Two-electron density-matrix bounds for the aminoxyl radical (H₂NO) with N–O at 2.1 Å, (5e, 4o)

The model geometry is Cs, with these bond lengths in Å: N–O 1.26; each N–H 1.02. Angles: H1–N–H2 118°, H1–N–O 120°. From there N–O is set to 2.1 Å, the pieces moving rigidly. H is the Coulomb Hamiltonian of 5 electrons in the 4 natural orbitals of a ²A′ CASSCF/cc-pVDZ solution, with 6 inner orbitals (4 a′, 2 a″) kept full. This finite model is defined by its integrals in double precision, and its lower bounds say nothing about the continuum.

Orbitals (Cs labels; main atomic weights):
1 (a′): on N; N 2p 75%, N 2s 14%
2 (a′): mixed; N 2p 51%, O 2p 49%
3 (a′): O 2p
4 (a′): σ*(N–O); O 2p 48%, N 2p 48%

The determinant Φ with occupations |2210⟩ and unpaired spins up lies at −130.1573 hartree. E is H's lowest doublet eigenvalue, in millihartree (mEh) from there, and −E will be called the correlation energy. How closely does each positivity condition bound E, and what does it forbid?

Energy bounds are rounded outwards (lower ones down, upper ones up). The gaps and percentages that follow come from the printed numbers, and are rounded up where marked ≤ and down where marked ≥.

⟨H⟩ is linear in the one- and two-electron density matrices (the moments), so its minimum under conditions that every state obeys is a lower bound, here certified in interval arithmetic. The minimizing moments are called the optimum. With annihilators a, occupations n = a†a and their total N, ⟨B†B⟩ ≥ 0 for any linear combination B of monomials aa (D), a†a† (Q) or a†a (G). For aaa (T1) or a†aa (T2), the three-electron terms cancel in ⟨B†B + BB†⟩ ≥ 0. With S_z = S = 1/2, the sum rules are ⟨X(N↑ − 3)⟩ = ⟨X(N↓ − 2)⟩ = ⟨XS₊⟩ = 0 for X = 1 or a†a. They fix 3 ↑↑, 6 ↑↓ and 1 ↓↓ electron pairs, and 0, 2 and 1 hole pairs. The 198 distinct moments fill blocks of these sizes.
operators | A′
D, Q, ΔS_z = 0 | 16
D, Q, ΔS_z = ±1 | 6
G, ΔS_z = 0 | 32
G, ΔS_z = ±1 | 16
T1, ΔS_z = ±1/2 | 24
T1, ΔS_z = ±3/2 | 4
T2, ΔS_z = ±1/2 | 88
T2, ΔS_z = ±3/2 | 24

H couples Φ by V = 239 mEh to a function with occupations |2012⟩ that lies Δ = 210 above it, so those two alone reach about Δ/2 − √(V² + Δ²/4) = −156. Full CI (20 ²A′ functions) gives a state Ψ with the leading weights |2210⟩ 0.589, |2012⟩ 0.240, |2111⟩ 0.161, |1121⟩ 0.0034, |2021⟩ 0.0014, |1211⟩ 0.0012 and occupations 1.992, 1.350, 1.007, 0.651. With such a weight, Φ may lie well above the Hartree–Fock determinant, which would make relative gaps look smaller. Ψ proves E ≤ −173.2934 and is numerically exact, so a lower bound's gap to that is its own slack. Among cheaper upper bounds, CISD (18 functions) gives −172.86, with excitations counted by orbital occupations.

In the ladder, Pauli caps each spin orbital at one electron. An eigenvalue is the least value of a condition's mean square over B with coefficients of norm 1, and the last column has those below −10⁻⁵ of the next two conditions, at each optimum.
conditions | E ≥ | gap | gap over −E | seconds | eigenvalues
D | −1633 | 1459.7066 | 842% | 0.04 | Q −1.4, G −3.7
D+Pauli | −1625 | 1451.7066 | 838% | 0.04 | Q −0.87, G −2.5
DQ | −356.8 | 183.5066 | 106% | 0.05 | G −0.39, T1 −0.33
DG | −197.6 | 24.3066 | 14% | 0.07 | Q −0.23, T1 −0.16
DQG | −173.854 | 0.5606 | 0.32% | 0.1 | T1 −0.0042, T2 −0.0060
DQG+T1 | −173.3920 | 0.0986 | 0.057% | 0.1 | T2 −0.00080
DQG+T2 | −173.2935 | 0.0001 | ≤ 0.000058% | 0.3 | –
DQG+T1+T2 | −173.2935 | 0.0001 | ≤ 0.000058% | 0.4 | –

The D+Pauli optimum violates Q, for example on orbitals 1 [on N], 2 [mixed] and 4 [σ*(N–O)]. Take B₁ = a†₁↑a†₂↑ and B₂ = a†₂↑a†₄↑.
rounded mean of | Ψ | D+Pauli
B₁†B₁ = (1−n₁↑)(1−n₂↑) = 1 − n₁↑ − n₂↑ + n₁↑n₂↑ | 0.000 | 0.241
B₂†B₂ = (1−n₂↑)(1−n₄↑) = 1 − n₂↑ − n₄↑ + n₂↑n₄↑ | 0.000 | 0.008
B₁†B₂ = (1 − n₂↑)a†₄↑a₁↑ | 0.000 | −0.607
In the last column the cross term's size exceeds the Cauchy–Schwarz limit √(0.241×0.008) = 0.044. For B = B₁ + B₂, ⟨B†B⟩ = 0.241 + 0.008 − 2×0.607 = −0.965, against 0.000 in Ψ. In all, Q closes 87% of the D+Pauli gap. Imposing this 2×2 block alone gives E ≥ −1617, or 0.6% of the gain from Q. All of Q on these 3 orbitals gives E ≥ −881, or 59% of that gain.

The DQ optimum violates G, for example on orbitals 2 [mixed], 3 [O 2p] and 4 [σ*(N–O)]. Take B₁ = a†₃↑a₂↓ and B₂ = a†₃↑a₄↓.
rounded mean of | Ψ | DQ
B₁†B₁ = n₂↓(1−n₃↑) = n₂↓ − n₂↓n₃↑ | 0.001 | 0.077
B₂†B₂ = (1−n₃↑)n₄↓ = n₄↓ − n₃↑n₄↓ | 0.001 | −0.048
B₁†B₂ = (1 − n₃↑)a†₂↓a₄↓ | 0.000 | 0.166
The last column's −0.048 for B₂ is already impossible, and the cross term makes it worse. For B = B₁ − B₂, ⟨B†B⟩ = 0.077 − 0.048 − 2×0.166 = −0.303, against 0.002 in Ψ. In all, G closes 99.7% of the DQ gap. Imposing this 2×2 block alone gives E ≥ −356.1, or 0.4% of the gain from G. All of G on these 3 orbitals gives E ≥ −310.3, or 25% of that gain.

The DG optimum violates Q, for example on orbital 1 [on N]. For B = a†₁↑a†₁↓, B†B = (1−n₁↑)(1−n₁↓) = 1 − n₁↑ − n₁↓ + n₁↑n₁↓ has the rounded mean 0.000 in Ψ, but −0.067 in that optimum. In all, Q closes 98% of the DG gap. Imposing this inequality alone gives E ≥ −192.04, or 23% of the gain from Q.

The DQG optimum violates T1, for example on orbitals 1 [on N], 2 [mixed] and 4 [σ*(N–O)]. Take B₁ = a₂↓a₂↑a₁↓, B₂ = a₄↓a₄↑a₁↓ and B₃ = a₄↓a₂↑a₁↓ (braces are anticommutators).
rounded mean of | Ψ | DQG
{B₁†, B₁} = n₁↓n₂↑n₂↓ + (1−n₁↓)(1−n₂↑)(1−n₂↓) = 1 − n₁↓ − n₂↑ − n₂↓ + n₁↓n₂↑ + n₁↓n₂↓ + n₂↑n₂↓ | 0.5899 | 0.5960
{B₂†, B₂} = n₁↓n₄↑n₄↓ + (1−n₁↓)(1−n₄↑)(1−n₄↓) | 0.2406 | 0.2344
{B₃†, B₃} = n₁↓n₂↑n₄↓ + (1−n₁↓)(1−n₂↑)(1−n₄↓) | 0.0256 | 0.0267
{B₁†, B₂} = [n₁↓ + (1−n₁↓)]a†₂↑a†₂↓a₄↓a₄↑ = a†₂↑a†₂↓a₄↓a₄↑ | −0.3748 | −0.3719
{B₁†, B₃} = [n₁↓n₂↑ − (1−n₁↓)(1−n₂↑)]a†₂↓a₄↓ = −(1 − n₁↓ − n₂↑)a†₂↓a₄↓ | −0.1156 | −0.1129
{B₂†, B₃} = [n₁↓n₄↓ − (1−n₁↓)(1−n₄↓)]a†₄↑a₂↑ = −(1 − n₁↓ − n₄↓)a†₄↑a₂↑ | 0.0761 | 0.0763
For B = 2B₁ + 4B₂ − 3B₃, the last column gives ⟨B†B + BB†⟩ = 4×0.5960 + 16×0.2344 + 9×0.0267 − 16×0.3719 + 12×0.1129 − 24×0.0763 = −0.0521, against 0.0036 in Ψ. In all, T1 closes 82% of the DQG gap. Imposing this 3×3 block alone gives E ≥ −173.817, or 8.0% of the gain from T1. All of T1 on these 3 orbitals gives E ≥ −173.796, or 13% of that gain.

T2 closes 99.98% of the DQG gap. Its eigenvalue −0.0060 at that optimum belongs to B = 0.46 a†₁↓a₂↓a₂↑ + 0.45 a†₁↓a₄↓a₂↑ − 0.45 a†₁↓a₄↑a₂↓ + 0.29 a†₁↓a₄↓a₄↑ + 0.23 a†₁↓a₃↓a₂↑ + …

T2 closes 99.9% of the DQG+T1 gap. Its eigenvalue −0.00080 at that optimum belongs to B = 0.33 a†₂↑a₄↑a₂↓ − 0.23 a†₂↑a₄↓a₄↑ + 0.23 n₂↑a₂↓ − 0.22 a†₁↑a₃↓a₃↑ − 0.20 a†₂↑a₄↓a₃↑ + …

The optima's moments, here and above, are uncertified. In this selection, n with no arrow counts both spins, and S is an orbital's spin.
rounded mean of | Ψ | DQG+T1+T2 | DQG+T1 | DQG | DQ
n₁ | 1.992 | 1.992 | 1.988 | 1.981 | 1.539
n₂ | 1.350 | 1.350 | 1.354 | 1.365 | 1.299
n₃ | 1.007 | 1.007 | 1.008 | 1.013 | 1.264
n₄ | 0.651 | 0.651 | 0.651 | 0.641 | 0.897
a†₄↑a†₄↓a₂↓a₂↑ | −0.375 | −0.375 | −0.373 | −0.372 | −0.201
a†₄↑a†₄↓a₁↓a₁↑ | −0.005 | −0.005 | −0.007 | −0.010 | −0.011
S₂·S₃ | −0.087 | −0.087 | −0.086 | −0.083 | −0.126
S₃·S₄ | −0.076 | −0.076 | −0.075 | −0.074 | −0.143

So −173.2935 ≤ E ≤ −173.2934. CISD provably holds at least 172.86/173.854 ≥ 99.4% of the correlation energy by DQG, and 172.86/173.2935 ≥ 99.7% by DQG+T1+T2.